Bounds on ground-state correlations in the infinite-U Hubbard model on the square bilayer at n = 2/3

Spin-½ electrons move on an infinite two-dimensional lattice with sites A and B in each cell, and the operators c are projected so that no site is doubly occupied. Each cell's bonds, with the far end's cell offset in brackets, are of two types:
  α: A–A(1,0), B–B(1,0), A–A(0,1), B–B(0,1)
  β (between the layers): A–B
Each site has five bonds.

  H = −Σ_bonds t T_ij,

with T_ij = Σ_σ (c†_iσ c_jσ + h.c.) and n_i = n_i↑ + n_i↓. Here t = 1. There are n = 2/3 electrons per site, or 4/3 per cell, and e is the ground-state energy per site. What can be proved about ⟨S(A00)·S(B00)⟩ and ⟨T(A00,B00)⟩, with S_i the spin at i, and about other local means, in any ground state averaged over the translations and point symmetries of H? Sites are named by position, so B10 is site B of cell (1,0).

Bounds and proved ranges are rounded outwards (lower ends down, upper ends up), and a tiny safety margin can shift even round values. Percentages and ratios come from the printed numbers.

Averaging also over spin rotations changes none of the means bounded here. The state's expectation values (moments) have the given density, and obey four more kinds of constraint. Minimizing and maximizing a mean over all symmetric moments that do so is a semidefinite program, whose dual certifies the range.

Positivity: ⟨O†O⟩ ≥ 0 for every O on one bond, and for all linear combinations of the following. Operators are taken from windows: those of radius 0 to 4, counted in bonds, around the sites A00 A01 hold 2, 10, 26, 50 and 82 sites. The largest supplies c_i. That of radius 1 supplies S_i; n_i; c†_i c_j; c_i c_j; ñ_i c_j; S_i c_j; S_i S_j. Here a pair i, j is a bond; ñ_i = n_i − 2/3. Adjoints and all spin components are included. Positivity is also imposed for all O on the sites A00 B00 A01 B01. These involve 556 moments and give e ≥ −1.041.

Energy: a ground state lies below every trial state. Uncorrelated sites, filled at random, have energy 0. A Fermi sea with one fixed spin direction on each site (a net spin of 0.33 per site) gives e ≤ −0.825. Separate strips holding 4/5 of the bonds, in matrix-product states of bond dimension 50, give e ≤ −0.777. So the moments' energy is held below −0.825.

Stationarity: ⟨[H, O]⟩ = 0 for every number-conserving O. A search among O of low degree gave no independent equations with no new moments.

Stability: the state is a ground state of H − μN for some chemical potential μ, so ⟨O†[H − μN, O]⟩ ≥ 0. This is imposed for linear combinations of one-site operators from the window of radius 1. Since μ is unknown, they have to conserve N. For Hermitian O it is the sum rule ⟨[O, [H, O]]⟩ ≥ 0:
  O = n(A00) gives ⟨T(A00,B00)⟩ + 4⟨T(A00,A01)⟩ ≥ 0.

The table has the proved ranges as constraints are added, and then as some are weakened again.
constraints | ⟨S(A00)·S(B00)⟩ | ⟨T(A00,B00)⟩ | seconds
single bonds and energy | −0.501 to 0.167 | −0.667 to 0.667 | <0.1
positivity and energy | −0.394 to 0.139 | −0.166 to 0.666 | 5
+ stationarity | −0.394 to 0.139 | −0.166 to 0.666 | 6
+ stability | −0.394 to 0.139 | −0.166 to 0.666 | 6
no energy ceiling | −0.501 to 0.167 | −0.435 to 0.667 | 5
no energy ceiling and no stability | −0.501 to 0.167 | −0.667 to 0.667 | 4
For ⟨S(A00)·S(B00)⟩, stationarity leaves the range as it is. With no ceiling it is 1.3 times as wide. For ⟨T(A00,B00)⟩, stationarity leaves the range as it is. With no ceiling it is 1.3 times as wide, and there stability cuts 17% of the range.

With all constraints, the proved ranges are these, beside uncertified values.
mean | bonds apart | proved range | best trial state
⟨T(A00,B00)⟩ | 1 | −0.166 to 0.666 | 0.305
⟨T(A00,A01)⟩ | 1 | 0.246 to 0.460 | 0.337
⟨T(A00,A11)⟩ | 2 | −0.308 to 0.318 | −0.106
⟨T(A00,B01)⟩ | 2 | −0.207 to 0.214 | −0.068
⟨T(A00,A20)⟩ | 2 | −0.375 to 0.383 | −0.034
⟨S(A00)·S(B00)⟩ | 1 | −0.394 to 0.139 | 0.105
⟨S(A00)·S(A01)⟩ | 1 | −0.201 to 0.124 | 0.104
⟨S(A00)·S(B01)⟩ | 2 | −0.398 to 0.145 | 0.111
⟨S(A00)·S(A11)⟩ | 2 | −0.404 to 0.250 | 0.110
⟨S(A00)·S(A20)⟩ | 2 | −0.431 to 0.250 | 0.111
⟨n(A00) n(B00)⟩ | 1 | 0.333 to 0.561 | 0.421
⟨n(A00) n(A01)⟩ | 1 | 0.344 to 0.509 | 0.416
⟨n(A00) n(A11)⟩ | 2 | 0.312 to 0.578 | 0.442
⟨n(A00) n(B01)⟩ | 2 | 0.334 to 0.584 | 0.443
⟨n(A00) n(A20)⟩ | 2 | 0.292 to 0.597 | 0.444

The sign of the spin correlation is left open for ⟨S(A00)·S(B00)⟩, ⟨S(A00)·S(A01)⟩, ⟨S(A00)·S(B01)⟩, ⟨S(A00)·S(A11)⟩ and ⟨S(A00)·S(A20)⟩. The energy itself is known to 26% of the 0.825 gained over the uncorrelated sites: −1.041 ≤ e ≤ −0.825.